Nine strictly correlated electrons in a Gaussian dot

In the continuous plane, nine electrons have a density ρ ∝ exp(−r²). Pairs at distance d repel with w = exp(−d/5)/d. V is the least mean repulsion of any plan, a joint distribution of the 9 positions with density ρ.

Bounds on V are rounded outwards (lower ones down, upper ones up), and percentages come from the printed numbers unless stated otherwise.

A first bound uses only ∫r²ρ = 9·1 = 9. As Σ_{i<j} d² = 9Σ|r_i|² − |Σr_i|², the mean d² of the 36 pairs is at most (1/4)·9 = 2.25, and since w is falling and convex in d², V is at least 36 times w at that d²: V ≥ 17.7.

Upper bounds. The mean number N(r) within r is 1, 2, … at r = 0.343, 0.501, 0.637, 0.767, 0.901, 1.05, 1.23, 1.48. Cut ρ into 1800 thin annuli of equal weight, deal them into 200 equally likely configurations, optimize each one's angles and rotate it at random. Placing electrons at N(r) = t, 1 + t, 2 + t, … for 0 < t < 1 gives V ≤ 25.0807, the zigzag t, 2 − t, 2 + t, 4 − t, 4 + t, … gives 24.9463, and annealing the deal gives 24.9155 (13 s).

Lower bounds. Suppose w ≥ g = u(r) + u(r′) + Σ_{l≤L} K_l(r, r′) cos lθ at all radii and mutual angles θ, where each kernel K_l is positive semidefinite. Summed over all pairs and self-pairs, its term is a sum of squared multipole moments, which average at least those of ρ (zero for l > 0). So V ≥ 8∫ρu + ½∬ρρK₀ − ½Σ∫ρK_l(r, r). A semidefinite program finds g in 18 radial splines, and interval arithmetic checks it everywhere, lowering it slightly where needed. Gaps to the best plan are relative to its repulsion:
L | unknowns | V ≥ | gap | time | g at r = r′ = 0.83
0 | 171 | 17.1956 | 31% | 6 s | 0.432
1 | 342 | 22.6668 | 9.0% | 7 s | 0.667 + 0.329 cos θ
2 | 513 | 24.3188 | 2.4% | 8 s | 0.801 + 0.514 cos θ + 0.145 cos 2θ
3 | 684 | 24.8135 | 0.41% | 9 s | 0.883 + 0.636 cos θ + 0.233 cos 2θ + 0.066 cos 3θ
4 | 855 | 24.8935 | 0.088% | 12 s | 0.920 + 0.691 cos θ + 0.276 cos 2θ + 0.096 cos 3θ + 0.022 cos 4θ
6 | 1197 | 24.8945 | 0.084% | 16 s | 0.921 + 0.695 cos θ + 0.279 cos 2θ + 0.098 cos 3θ + 0.023 cos 4θ + 0.001 cos 6θ
Terms of g under 0.0005 in size are left out.

So 24.8945 ≤ V ≤ 24.9155. What follows is uncertified. In the best plan, multipole fluctuations account for 4% of the unrounded gap (l = 0), 20% (l = 1), 5% (l = 2), 10% (l = 3) and 3% (l = 4). The rest is any other l, w − g on the plan's pairs, and discretization.

The bound's derivative approximates the Kantorovich potential v = δV/δρ; a trap −v would balance the repulsion. The last three columns are averages over the best plan, for an electron at r and for the count within r:
r | N(r) | ρ | v − v(2) | outward force | distance to nearest neighbour | count's variance
0.15 | 0.20 | 2.8 | 6.56 | 1.6 | 0.64 | 0.16
0.26 | 0.59 | 2.7 | 6.32 | 2.6 | 0.64 | 0.24
0.42 | 1.46 | 2.4 | 5.79 | 3.8 | 0.65 | 0.27
0.55 | 2.35 | 2.1 | 5.23 | 4.5 | 0.67 | 0.45
0.66 | 3.18 | 1.9 | 4.71 | 5.1 | 0.67 | 0.19
0.78 | 4.10 | 1.6 | 4.10 | 5.1 | 0.70 | 0.44
0.89 | 4.92 | 1.3 | 3.56 | 4.9 | 0.72 | 0.14
1 | 5.69 | 1.1 | 3.03 | 4.6 | 0.81 | 0.21
1.2 | 6.87 | 0.68 | 2.18 | 3.9 | 0.88 | 0.33
1.3 | 7.34 | 0.53 | 1.80 | 3.6 | 0.93 | 0.23
1.6 | 8.30 | 0.22 | 0.877 | 2.7 | 1.1 | 0.21
2 | 8.84 | 0.052 | 0 | 1.8 | 1.4 | 0.14

How closely the rounded series for g follow w at r = r′ = 0.83:
θ | w | L = 1 | L = 2 | L = 4 | L = 6
15° | 4.420 | 0.985 | 1.423 | 1.905 | 1.915
30° | 2.136 | 0.952 | 1.319 | 1.645 | 1.650
45° | 1.386 | 0.900 | 1.164 | 1.319 | 1.320
60° | 1.021 | 0.832 | 0.986 | 1.021 | 1.021
75° | 0.808 | 0.752 | 0.808 | 0.803 | 0.801
90° | 0.674 | 0.667 | 0.656 | 0.666 | 0.664
105° | 0.583 | 0.582 | 0.542 | 0.581 | 0.580
120° | 0.522 | 0.503 | 0.472 | 0.522 | 0.522
150° | 0.453 | 0.382 | 0.428 | 0.449 | 0.446
180° | 0.432 | 0.338 | 0.432 | 0.431 | 0.431

Each program's dual is a relaxed pair distribution. In any plan 9 + 2⟨Σ_{i<j} cos lθ⟩ is a mean square, but these distributions need to keep it nonnegative only for l ≤ L:
l | L = 1 | L = 2 | L = 4 | L = 6 | plan
1 | 0.5 | 0.1 | 0.2 | 0.2 | 0.1
2 | −57 | 1.9 | 0.2 | 0.2 | 0.2
3 | 31 | −46 | 5 | 5 | 4
4 | 62 | 39 | 2.9 | 2.3 | 1.6
5 | −22 | 8 | −2.4 | 1.7 | 0.7
6 | −27 | 41 | 45 | 44 | 37

Some of the plan's configurations, as radii and angles from the outermost, with their repulsion before rounding:
1.6 at 0°, 1.5 at 162°, 1.2 at 81°, 0.96 at 261°, 0.70 at 202°, 0.70 at 320°, 0.57 at 36°, 0.57 at 126°, 0.11 at 261°: repulsion 24.9
1.9 at 0°, 1.3 at 149°, 1.1 at 75°, 1.0 at 254°, 0.81 at 315°, 0.68 at 196°, 0.59 at 23°, 0.47 at 117°, 0.18 at 272°: repulsion 24.8
2.4 at 0°, 1.2 at 141°, 1.0 at 70°, 1.0 at 247°, 0.89 at 311°, 0.66 at 191°, 0.63 at 14°, 0.39 at 108°, 0.24 at 276°: repulsion 24.4
2.1 at 0°, 1.2 at 131°, 1.1 at 240°, 0.97 at 64°, 0.90 at 304°, 0.70 at 184°, 0.58 at 6°, 0.35 at 106°, 0.29 at 262°: repulsion 24.7
1.5 at 0°, 1.4 at 126°, 1.2 at 242°, 0.90 at 62°, 0.84 at 302°, 0.81 at 183°, 0.45 at 5°, 0.40 at 117°, 0.33 at 245°: repulsion 25.3